Weighted cluster bounds for the t–Jz model on a chain with four-rings and three sites per cell at n = 1/2

Spin-½ electrons move on an infinite one-dimensional lattice with sites A, B and C in each cell, and the operators c are projected so that no site is doubly occupied. Each cell's bonds, with the far end's cell offset in brackets, are of four types:
  α: A–C
  β: B–C
  γ: A–B(1), B–A(1)
  δ: B–B(1)
Coordination numbers are 3 for A, 5 for B, and 2 for C.

  H = Σ_bonds [−t T_ij + Jz(Sᶻ_i Sᶻ_j − (1/4) n_i n_j)],

with T_ij = Σ_σ (c†_iσ c_jσ + h.c.), n_i = n_i↑ + n_i↓ and S_i the spin at i. Here t = 1 and Jz = 1. There are n = 1/2 electrons per site, or 3/2 per cell, with any magnetization, and e is the ground-state energy per site. How well do clusters of 2 to 10 sites bound e from below?

Bounds are rounded outwards (lower ones down, upper ones up). Unless stated otherwise, gaps and percentages come from the printed numbers.

Single bonds. First write H as a sum of two-site operators h.
  α, 1 per cell (1 = A, 2 = C): h = −T_12 + Sᶻ_1 Sᶻ_2 − 0.25 n_1 n_2. With N = 0 to 2 electrons the lowest levels are 0, −1 and −0.5.
  β, 1 per cell (1 = B, 2 = C): the same h as α.
  γ, 2 per cell (1 = A, 2 = B): the same h as α.
  δ, 1 per cell (1 = B, 2 = B): the same h as α.
The minima add, so e ≥ [−1 − 1 + 2 × (−1) − 1]/3 ≥ −1.6667.

Upper bounds come from trial states. Uncorrelated sites, filled at random, have energy −5/48. A Fermi sea with one fixed spin direction on each site (a net spin of 0.25 per site) gives e ≤ −0.8080. Matrix-product states of bond dimension 16, 40 and 100 give e ≤ −0.9025, −0.9093 and −0.9098. A gap is the distance from a lower bound to −0.9098, relative to the energy −5/48 + 0.9098 ≈ 0.8056 gained over the uncorrelated sites.

Anderson's clusters. Averaging a ground state over the lattice's symmetries keeps its energy and gives equivalent terms equal means. So if a cluster operator h has the same total coefficient, for each type of term, as one cell of H − μ Σ n_i, then 3e − 1.5μ = ⟨h⟩, which is at least the lowest level λ of h over all sectors of particle number and Sᶻ. Each bound has its own best μ, and a cluster's means refer to a mixture of the lowest states of h with the right density. Several clusters (I, II, …) may share h, and then their λ add. In equal sharing, each of them counts once for every symmetric copy that it has per cell. The table gives the lower bound on e when each total is shared equally, and when the shares are optimized. Sites are named by position, so B1 is site B of cell 1.
row | sites | shape | bonds | largest sector | equal weights | optimized | gap | seconds
(a) | A0 B0 C0; A0 B0 B1 | path; path | 1α 1β; 1γ 1δ | 6 | −1.3243 | −1.3196 | 51% | 0.1
(b) | A0 B0 C0 B1 | 4-ring | 1α 1β 1γ 1δ | 12 | −1.3039 | −1.3034 | 49% | <0.1
(c) | B0 A1 B1 C1 B2 | three 4-rings | 1α 1β 2γ 2δ | 30 | −1.1037 | −1.1020 | 24% | 0.2
(d) | A0 B0 C0 A1 B1 C1 | two 4-rings | 2α 2β 2γ 1δ | 90 | −1.1159 | −1.1159 | 26% | 0.1
(e) | A0 B0 A1 B1 C1 B2 | three 4-rings, one dangling site | 1α 1β 3γ 2δ | 90 | −1.0799 | −1.0528 | 18% | 0.3
(f) | A0 B0 C0 A1 B1 C1 B2 | four 4-rings | 2α 2β 3γ 2δ | 210 | −1.0448 | −1.0273 | 15% | 1
(g) | A0 B0 A1 B1 C1 A2 B2 | three 4-rings, two dangling sites | 1α 1β 4γ 2δ | 210 | −1.0344 | −1.0186 | 14% | 0.5
(h) | B0 A1 B1 C1 A2 B2 C2 B3 | six 4-rings | 2α 2β 4γ 3δ | 560 | −1.0578 | −1.0123 | 13% | 1
(i) | A0 B0 C0 A1 B1 C1 A2 B2 C2 | five 4-rings | 3α 3β 4γ 2δ | 1680 | −0.9979 | −0.9823 | 9.0% | 5
(j) | A0 B0 A1 B1 C1 A2 B2 C2 B3 | six 4-rings, one dangling site | 2α 2β 5γ 3δ | 1680 | −1.0355 | −0.9865 | 9.5% | 8
(k) | A0 B0 A1 B1 C1 A2 B2 C2 A3 B3 | six 4-rings, two dangling sites | 2α 2β 6γ 3δ | 4200 | −1.0207 | −0.9775 | 8.4% | 22
With equal weights (d), (h), (j) and (k) each lose to some smaller cluster. Optimized, (i) with 9 sites beats every equal-weight row. At equal size, optimized (g) beats (f) despite having fewer bonds.

Number the sites as listed, from 1. Row (a) has bonds α 13, β 23 in I and γ 13, δ 23 in II. Its optimized weights, at μ = −0.76, round to
  h on I = −T_13 − T_23 + Sᶻ_1 Sᶻ_3 + Sᶻ_2 Sᶻ_3 − 0.25 n_1 n_3 − 0.25 n_2 n_3 + 0.29 n_1 + 0.15 n_2 + 0.76 n_3.
  h on II = −2 T_13 − T_23 + 2 Sᶻ_1 Sᶻ_3 + Sᶻ_2 Sᶻ_3 − 0.5 n_1 n_3 − 0.25 n_2 n_3 + 0.47 n_1 + 0.3 n_2 + 0.31 n_3.
With 0, 1, 2, … electrons the lowest levels are about 0.00, −0.952, −0.956, 0.20 on I; 0.00, −1.865, −1.864, −0.42 on II. The proved minima give e ≥ [−0.9561 − 1.8650 − 0.76 × 1.5]/3 ≥ −1.3204. A separate certificate, not shown, has less rounded coefficients, and its own minima over all particle numbers give −1.3196.

Row (c) has bonds α 24, β 34, γ 12 25, δ 13 35. Its optimized weights, at μ = 0.24, round to
  h = −T_24 − T_34 − 2(T_12 + T_25)/2 − (T_13 + T_35)/2 + Sᶻ_2 Sᶻ_4 + Sᶻ_3 Sᶻ_4 + 2(Sᶻ_1 Sᶻ_2 + Sᶻ_2 Sᶻ_5)/2 + (Sᶻ_1 Sᶻ_3 + Sᶻ_3 Sᶻ_5)/2 − 0.25 n_2 n_4 − 0.25 n_3 n_4 − 0.5(n_1 n_2 + n_2 n_5)/2 − 0.25(n_1 n_3 + n_3 n_5)/2 − 0.24 n_2 − 0.22(n_1 + n_5)/2 − 0.02 n_3 − 0.24 n_4.
The levels are about 0.00, −2.27, −3.666, −3.667, −3.666, −3.22. The proved minimum gives e ≥ [−3.6666 + 0.24 × 1.5]/3 = −1.1022. A separate certificate with less rounded coefficients gives −1.1020.

Row (e) has bonds α 35, β 45, γ 14 23 36, δ 24 46. Its optimized weights, at μ = −0.18, round to
  h = −T_35 − T_45 − 0.8 T_14 − 1.2(T_23 + T_36)/2 − (T_24 + T_46)/2 + Sᶻ_3 Sᶻ_5 + Sᶻ_4 Sᶻ_5 + 1.42 Sᶻ_1 Sᶻ_4 + 0.58(Sᶻ_2 Sᶻ_3 + Sᶻ_3 Sᶻ_6)/2 + (Sᶻ_2 Sᶻ_4 + Sᶻ_4 Sᶻ_6)/2 − 0.25 n_3 n_5 − 0.25 n_4 n_5 − 0.49 n_1 n_4 − 0.01(n_2 n_3 + n_3 n_6)/2 − 0.25(n_2 n_4 + n_4 n_6)/2 + 0.43 n_1 − 0.25 n_3 − 0.35(n_2 + n_6)/2 + 0.53 n_4 + 0.18 n_5.
The levels are about 0.00, −1.81, −2.890, −2.891, −2.889, −2.55, −1.96. The proved minimum gives e ≥ [−2.8913 − 0.18 × 1.5]/3 ≥ −1.0538. A separate certificate with less rounded coefficients gives −1.0528.

Row (i) has bonds α 13 46 79, β 23 56 89, γ 15 24 48 57, δ 25 58. In its certificate, at μ = −0.31, h is the sum over rows of the coefficient times the average of the operators.
operators | equal share | mean at equal shares (uncertified) | optimized coefficient, rounded
T_ij on α bonds, total −1:
  T_13, T_79 | 2/3 | 0.66 | −0.5
  T_46 | 1/3 | 0.62 | −0.5
T_ij on β bonds, total −1:
  T_23, T_89 | 2/3 | 0.55 | −0.42
  T_56 | 1/3 | 0.36 | −0.58
T_ij on γ bonds, total −2:
  T_15, T_57 | 1/2 | 0.50 | −1.18
  T_24, T_48 | 1/2 | 0.51 | −0.82
Sᶻ_i Sᶻ_j on α bonds, total 1:
  Sᶻ_1 Sᶻ_3, Sᶻ_7 Sᶻ_9 | 2/3 | −0.04 | 0.63
  Sᶻ_4 Sᶻ_6 | 1/3 | −0.02 | 0.37
n_i n_j on α bonds, total −0.25:
  n_1 n_3, n_7 n_9 | 2/3 | 0.16 | −0.11
  n_4 n_6 | 1/3 | 0.09 | −0.14
Sᶻ_i Sᶻ_j on β bonds, total 1:
  Sᶻ_2 Sᶻ_3, Sᶻ_8 Sᶻ_9 | 2/3 | −0.03 | 0.19
  Sᶻ_5 Sᶻ_6 | 1/3 | −0.0009 | 0.81
n_i n_j on β bonds, total −0.25:
  n_2 n_3, n_8 n_9 | 2/3 | 0.19 | −0.22
  n_5 n_6 | 1/3 | 0.15 | −0.03
Sᶻ_i Sᶻ_j on γ bonds, total 2:
  Sᶻ_1 Sᶻ_5, Sᶻ_5 Sᶻ_7 | 1/2 | −0.02 | 1.85
  Sᶻ_2 Sᶻ_4, Sᶻ_4 Sᶻ_8 | 1/2 | −0.04 | 0.15
n_i n_j on γ bonds, total −0.5:
  n_1 n_5, n_5 n_7 | 1/2 | 0.23 | −0.21
  n_2 n_4, n_4 n_8 | 1/2 | 0.23 | −0.29
n_i on A, total 0.31:
  n_1, n_7 | 2/3 | 0.53 | 0.21
  n_4 | 1/3 | 0.54 | 0.1
n_i on B, total 0.31:
  n_2, n_8 | 2/3 | 0.53 | 0.11
  n_5 | 1/3 | 0.54 | 0.2
n_i on C, total 0.31:
  n_3, n_9 | 2/3 | 0.49 | 0.25
  n_6 | 1/3 | 0.32 | 0.06
The terms that leave no choice add −(T_25 + T_58)/2 + (Sᶻ_2 Sᶻ_5 + Sᶻ_5 Sᶻ_8)/2 − 0.25(n_2 n_5 + n_5 n_8)/2.
The levels are about 0.00, −1.28, −2.12, −2.31, −2.482, −2.482, −2.42, −2.20, −1.96, −1.57. The proved minimum gives e ≥ [−2.4823 − 0.31 × 1.5]/3 ≥ −0.9825. A separate certificate with less rounded coefficients gives −0.9823. Equal weights let ⟨T_23⟩ exceed ⟨T_56⟩ by 0.19, and the optimum brings both to about 0.48.

Reweighting (i) gains 0.0156, or 18% of its gap at equal weights. By the unrounded bounds of separate runs, reweighting only T_ij gives 50% of that gain, only Sᶻ_i Sᶻ_j gives 12%, only n_i gives 8% and only n_i n_j gives 2%. Reweighting all but T_ij gives 65%, all but Sᶻ_i Sᶻ_j gives 63%, all but n_i gives 94% and all but n_i n_j gives over 99%.

The gap 0.0725 of (i) splits among the terms of H by the difference of their uncertified means:
term | coefficient per site | mean in the bound | in the best trial state | part of the gap
T_ij on α bonds | −1/3 | 0.6435 | 0.6741 | −0.0102
T_ij on β bonds | −1/3 | 0.4845 | 0.4893 | −0.0016
T_ij on γ bonds | −2/3 | 0.5028 | 0.4012 | 0.0677
T_ij on δ bonds | −1/3 | 0.4319 | 0.4042 | 0.0092
n_i n_j on α bonds | −1/12 | 0.1469 | 0.1337 | 0.0011
Sᶻ_i Sᶻ_j on γ bonds | 2/3 | −0.0283 | −0.0165 | 0.0079
n_i n_j on γ bonds | −1/6 | 0.2245 | 0.2403 | −0.0026
Five smaller terms, not listed, make up 0.0010.

Result: −0.9775 ≤ e ≤ −0.9098, a gap of 8.4%. The lower bound comes from row (k), by a separate certificate that is not shown. The best mean-field energy found, −0.8080, is too high by 0.1018 to 0.1695.